Completing the square for a cosh-type well in three-dimensional hyperbolic space

(a) A particle in three-dimensional hyperbolic space of curvature −1 has H = −∇² + V with V = 2 cosh⁴r (ħ²/2m = 1), where r is the distance from a fixed point. E₀ is its lowest energy. Bound E₀ from below by factorizing H, and from above by a trial state.
(b) As in (a), with V = 4 cosh⁴r.

Bounds are rounded outwards (lower ones down, upper ones up). Gaps, and the percentages by which bounds miss, come from the rounded numbers as printed.

(a) The ground state has no node, so work among radial states. Here ∇²ψ = ψ″ + 2ψ′ coth r, with weight sinh²r. Put y = sech²r ∈ (0, 1], so that y′ = −2y tanh r, tanh²r = 1 − y and V = 2/y².

For real W(r), integrating ‖ψ′ + Wψ‖² by parts gives H = A†A + U, with A = d/dr + W and U = V + div W − W², where div W = W′ + 2W coth r. As A†A ≥ 0, E₀ ≥ inf U, and a number lies under U if the difference can be written with no negative term.

With W = a tanh r, U = 2/y² + 2a − a² + (a² + a)y, and inf U is largest near a = 3.54. For W = 4 tanh r,
  div W = 8 + 4y and W² = 16 − 16y
  U = 2/y² − 8 + 20y
  y²(U − 19/2) = 2 − 35y²/2 + 20y³ = (y − 7/12)²(35/6 + 20y) + 13/864 ≥ 0
so E₀ ≥ 19/2 = 9.5.

With W = (a/y + b) tanh r, U = (2 − a²)/y² + (a² − 2ab + 4a)/y + 2ab − b² − a + 2b + (b² + b)y, and inf U is largest near a = 1.41 and b = 1.87. For W = (7/(5y) + 39/20) tanh r,
  div W = 28/(5y) + 5/2 + 39y/20 and W² = 49/(25y²) + 7/(2y) − 663/400 − 1521y/400
  U = 1/(25y²) + 21/(10y) + 1663/400 + 2301y/400
  y²(U − 56/5) = 1/25 + 21y/10 − 2817y²/400 + 2301y³/400 = (2301/400)y(y − 5/8)² + (237/1600)(y − 1/2)² + 19/6400 + 27y/25600 ≥ 0
so E₀ ≥ 56/5 = 11.2.

Upper bound. The mean energy of any trial state is at least E₀. The state ψ = (sech r)^a has ⟨yⁿ⁺¹⟩/⟨yⁿ⟩ = 2(a + n − 1)/(2a + 2n + 1), and kinetic energy 3a²/(2a + 1). So ⟨H⟩ = 3a²/(2a + 1) + (2a − 1)(2a − 3)/(2(a − 3)(a − 2)), which has a minimum near a = 5.14, and a = 5 gives E₀ ≤ 75/11 + 21/4 = 531/44 < 12.07.

A more flexible state does better. Take ψ = (1 − 2y/3)φ with φ = sech⁶r, so that ψ′/φ = (16y/3 − 6) tanh r. Averaging over the normalized φ², ⟨yⁿ⁺¹⟩/⟨yⁿ⟩ = 2(n + 5)/(2n + 13), so ⟨1/y²⟩ = 33/16, ⟨1/y⟩ = 11/8, ⟨y⟩ = 10/13, ⟨y²⟩ = 8/13 and ⟨y³⟩ = 112/221. Then
  norm = ⟨1 − 4y/3 + 4y²/9⟩ = 1 − 40/39 + 32/117 = 29/117
  kinetic = ⟨36 − 100y + 832y²/9 − 256y³/9⟩ = 36 − 1000/13 + 512/9 − 28672/1989 = 1028/663
  potential = ⟨2/y² − 8/(3y) + 8/9⟩ = 33/8 − 11/3 + 8/9 = 97/72
and E₀ ≤ (1028/663 + 97/72)/(29/117) = 46109/3944 < 11.70.

So 11.20 ≤ E₀ ≤ 11.70, a gap of 5.3% of the zero-point energy (9.52). Numerically (uncertified) E₀ ≈ 11.520. On the same scale the lower bounds 9.50 and 11.20 miss it by 21% and 3.4%, and the upper bounds 12.07 and 11.70 by 5.8% and 1.9%. In the numerical state, and for the last W, ⟨A†A⟩ makes up 2% of E₀ − 56/5 and ⟨U − 56/5⟩ the other 98%.

(b) Put y = sech²r ∈ (0, 1], so that y′ = −2y tanh r, tanh²r = 1 − y and V = 4/y².

With W = a tanh r, U = 4/y² + 2a − a² + (a² + a)y, and inf U is largest near a = 4.41. For W = 4 tanh r,
  div W = 8 + 4y and W² = 16 − 16y
  U = 4/y² − 8 + 20y
  y²(U − 14) = 4 − 22y² + 20y³ = 20y(y − 3/4)² + 8(y − 45/64)² + 23/512 ≥ 0
so E₀ ≥ 14.

With W = (a/y + b) tanh r, U = (4 − a²)/y² + (a² − 2ab + 4a)/y + 2ab − b² − a + 2b + (b² + b)y, and inf U is largest near a = 2.00 and b = 2.13. For W = (2/y + 11/5) tanh r,
  div W = 8/y + 12/5 + 11y/5 and W² = 4/y² + 24/(5y) − 99/25 − 121y/25
  U = 16/(5y) + 159/25 + 176y/25
  y(U − 396/25) = 16/5 − 237y/25 + 176y²/25 = (176/25)(y − 237/352)² + 151/17600 ≥ 0
so E₀ ≥ 396/25 = 15.84.

With W = (a/y + b + ky) tanh r, U = (4 − a²)/y² + (a² − 2ab + 4a)/y + 2ab − 2ak − b² − a + 2b + (2ak + b² − 2bk + b)y + (2bk − k² + 3k)y² + k²y³, and inf U is largest near a = 2.00, b = 2.58 and k = −0.553. For W = (2/y + 259/100 − 14y/25) tanh r,
  div W = 8/y + 159/50 + 259y/100 − 42y²/25 and W² = 4/y² + 159/(25y) − 58919/10000 − 73689y/10000 + 2009y²/625 − 196y³/625
  U = 41/(25y) + 90719/10000 + 99589y/10000 − 3059y²/625 + 196y³/625
  y(U − 193/12) = 41/25 − 210343y/30000 + 99589y²/10000 − 3059y³/625 + 196y⁴/625 = (y − 5/8)²[(1 − y)(2618/625 − 196y/625) + 159/40000] + (1/64)(y − 3/8)² + y/240000 ≥ 0
so E₀ ≥ 193/12 > 16.083.

Upper bound. The state ψ = (sech r)^a has ⟨yⁿ⁺¹⟩/⟨yⁿ⟩ = 2(a + n − 1)/(2a + 2n + 1), and kinetic energy 3a²/(2a + 1). So ⟨H⟩ = 3a²/(2a + 1) + (2a − 1)(2a − 3)/((a − 3)(a − 2)), which has a minimum near a = 5.99, and a = 6 gives E₀ ≤ 108/13 + 33/4 = 861/52 < 16.558.

A more flexible state does better. Take ψ = (1 − 3y/4)φ with φ = sech⁸r, so that ψ′/φ = (15y/2 − 8) tanh r. Averaging over the normalized φ², ⟨yⁿ⁺¹⟩/⟨yⁿ⟩ = 2(n + 7)/(2n + 17), so ⟨1/y²⟩ = 13/8, ⟨1/y⟩ = 5/4, ⟨y⟩ = 14/17, ⟨y²⟩ = 224/323 and ⟨y³⟩ = 192/323. Then
  norm = ⟨1 − 3y/2 + 9y²/16⟩ = 1 − 21/17 + 126/323 = 50/323
  kinetic = ⟨64 − 184y + 705y²/4 − 225y³/4⟩ = 64 − 2576/17 + 39480/323 − 10800/323 = 24/19
  potential = ⟨4/y² − 6/y + 9/4⟩ = 13/2 − 15/2 + 9/4 = 5/4
and E₀ ≤ (24/19 + 5/4)/(50/323) = 3247/200 = 16.235.

So 16.083 ≤ E₀ ≤ 16.235, a gap of 1.3% of the zero-point energy (12.1). Numerically (uncertified) E₀ ≈ 16.1239. On the same scale the lower bounds 14.000, 15.840 and 16.083 miss it by 18%, 2.3% and 0.34%, and the upper bounds 16.558 and 16.235 by 3.6% and 0.92%. In the numerical state, and for the last W, ⟨A†A⟩ makes up 1% of E₀ − 193/12 and ⟨U − 193/12⟩ the other 99%.